Where are the electrons of Pa⁺?

The protactinium ion Pa⁺ has 90 electrons and a fixed nucleus, with H = Σᵢ(−½∇ᵢ² − 91/rᵢ) + W (continuum, nonrelativistic, atomic units), where W sums 1/rᵢⱼ over 4005 pairs. Let n count the electrons within R of the nucleus. Bound ⟨n⟩ in an exact ground state, of energy E, for R = 0.022, 0.075, 0.2, 0.57 and 3.1 bohr.

Bounds are rounded outwards (lower ones down, upper ones up). The gap and percentages come from the printed numbers.

The Hartree–Fock determinant [Rn] 5f³ 6d ⁵L° gives E ≤ −25007. So for any number t, a lower bound L on H + tn gives, in the ground state, t⟨n⟩ ≥ L − E ≥ L + 25007. Smearing the 90 electrons to Gaussians of width s lowers their repulsion, and their difference from a screening charge (charges q shaped like exp(−r²/a²)) has a positive Coulomb energy. Dropping that square gives Onsager's inequality W ≥ Σᵢu(rᵢ) − D, with u(r) = maxₛ[Σq erf(r/√(a² + s²))/r − 1/(√(2π)s)] and D = ΣΣqq′/√(π(a² + a′²)). That leaves independent electrons, whose lowest levels we add up. At t = 0, (q, a) = (4, 0.024), (15.9, 0.089), (38.4, 0.28), (30, 0.92) gives D ≤ 9711.74 (the unrounded sum of self-energies near 266, 1133, 2101, 390 and cross terms near 779, 617, 147, 2345, 582, 1352). At a few radii, with one term for each Gaussian and the smeared electron's self-energy last, adding the terms as rounded:

r | best s | u(r) | screened charge 91 − ru
0.01 | 0.012 | 161 + 199 + 155 + 37 − 33 = 519 | 85.8
0.03 | 0.017 | 113 + 191 + 154 + 37 − 23 = 472 | 76.8
0.1 | 0.036 | 40.0 + 136.6 + 147.3 + 36.6 − 11.1 = 349.4 | 56.1
0.3 | 0.084 | 13.3 + 53.0 + 109.2 + 35.4 − 4.7 = 206.2 | 29.1
1 | 0.30 | 4.00 + 15.90 + 38.38 + 25.68 − 1.33 = 82.63 | 8.4
3 | 1.2 | 1.33 + 5.30 + 12.79 + 9.95 − 0.33 = 29.04 | 3.9

Lower bounds on the filled levels of −½∇² − 91/r + u are 1s² −3637.78, 2s² −634.02, 2p⁶ −614.82, 3s² −160.86, 3p⁶ −151.11, 3d¹⁰ −132.46, 4s² −40.96, 4p⁶ −36.40, 4d¹⁰ −27.81, 4f¹⁴ −15.90, 5s² −9.29, 5p⁶ −7.50, 5d¹⁰ −4.34, 6s² −1.86, 6p⁶ −1.41, 5f⁴ −0.86, so E ≥ −15709.12 − 9711.74 ≥ −25421. That gap, 414 or 1.7% of the upper bound's size, gets divided by t, so t can't be small, while a large t distorts the atom.

The term tn is a barrier of radius R for t > 0, which bounds the count from below, and a well for t < 0, which bounds it from above. The screening is refitted each time. The table has the best t tried from a round series, and, if that gives information, a smaller and a larger one.

R | t | L | count
0.022 | 1000 | −23533 | ≥ 1.4
0.022 | 2000 | −21879 | ≥ 1.5
0.022 | 5000 | −18759 | ≥ 1.2
0.022 | −700 | −26889 | ≤ 2.7
0.022 | −1500 | −28738 | ≤ 2.5
0.022 | −3000 | −32883 | ≤ 2.7
0.075 | 150 | −23977 | ≥ 6.8
0.075 | 300 | −22658 | ≥ 7.8
0.075 | 700 | −19897 | ≥ 7.3
0.075 | −150 | −27003 | ≤ 13.4
0.075 | −300 | −28744 | ≤ 12.5
0.075 | −700 | −34306 | ≤ 13.3
0.2 | 70 | −23528 | ≥ 21.1
0.2 | 150 | −21636 | ≥ 22.4
0.2 | 300 | −19237 | ≥ 19.2
0.2 | −50 | −26910 | ≤ 38.1
0.2 | −100 | −28558 | ≤ 35.6
0.2 | −200 | −32356 | ≤ 36.8
0.57 | 20 | −24245 | ≥ 38.1
0.57 | 50 | −22739 | ≥ 45.3
0.57 | 100 | −20947 | ≥ 40.6
0.57 | −20 | −26676 | ≤ 83.5
0.57 | −50 | −28821 | ≤ 76.3
0.57 | −100 | −33040 | ≤ 80.4
3.1 | 20 | −23910 | ≥ 54.8
3.1 | 50 | −22099 | ≥ 58.1
3.1 | 100 | −19760 | ≥ 52.4
3.1 | −700 | −88420 | ≤ 90.6 (no information)

For the barrier of height 300 and radius 0.075, (q, a) = (3.6, 0.024), (15.4, 0.1), (38.3, 0.28), (31.3, 0.94) gives D ≤ 9157.48 and, per electron, the lower bounds 1s² −3378.08, 2s² −493.10, 2p⁶ −434.14, 3s² −138.22, 3p⁶ −127.53, 3d¹⁰ −122.03, 4s² −36.34, 4p⁶ −32.11, 4d¹⁰ −25.52, 4f¹⁴ −18.57, 5s² −8.24, 5p⁶ −6.60, 5d¹⁰ −3.92, 6s² −1.59, 6p⁶ −1.19, 5f⁴ −1.15, so H + tn ≥ −13499.84 − 9157.48 ≥ −22658. Hence ⟨n⟩ ≥ (−22658 + 25007)/300 ≥ 7.8.

For the well of depth 300 and radius 0.075, (q, a) = (3.7, 0.023), (17.2, 0.077), (39.1, 0.28), (27.8, 0.94) gives D ≤ 10310.32 and, per electron, the lower bounds 1s² −3898.55, 2p⁶ −831.06, 2s² −814.76, 3s² −176.18, 3d¹⁰ −165.60, 3p⁶ −164.85, 4s² −44.02, 4p⁶ −39.20, 4d¹⁰ −35.11, 4f¹⁴ −13.90, 5s² −10.38, 5p⁶ −8.51, 5d¹⁰ −6.17, 6s² −2.29, 6p⁶ −1.78, 6d⁴ −1.14, so H + tn ≥ −18432.72 − 10310.32 ≥ −28744. Hence ⟨n⟩ ≤ (−28744 + 25007)/(−300) ≤ 12.5.

Taking the best rows, and that the count lies between 0 and 90:

R | subshells with ⟨r⟩ < R | determinant's count | certified count | enclosed charge 91 − ⟨n⟩
0.022 | 1s | 2.0 | 1.5 to 2.5 | 88.5 to 89.5
0.075 | 1s 2s 2p | 10.0 | 7.8 to 12.5 | 78.5 to 83.2
0.2 | 1s 2s 2p 3s 3p 3d | 28.1 | 22.4 to 35.6 | 55.4 to 68.6
0.57 | 1s 2s 2p 3s 3p 3d 4s 4p 4d 4f | 60.1 | 45.3 to 76.3 | 14.7 to 45.7
3.1 | 1s 2s 2p 3s 3p 3d 4s 4p 4d 4f 5s 5p 5d 5f 6s 6p 6d | 89.0 | 58.1 to 90.0 | 1.0 to 32.9

The intervals span 50%, 47%, 47%, 52% and 36% of the determinant's counts. On average at most 31.9 electrons lie beyond 3.1 bohr.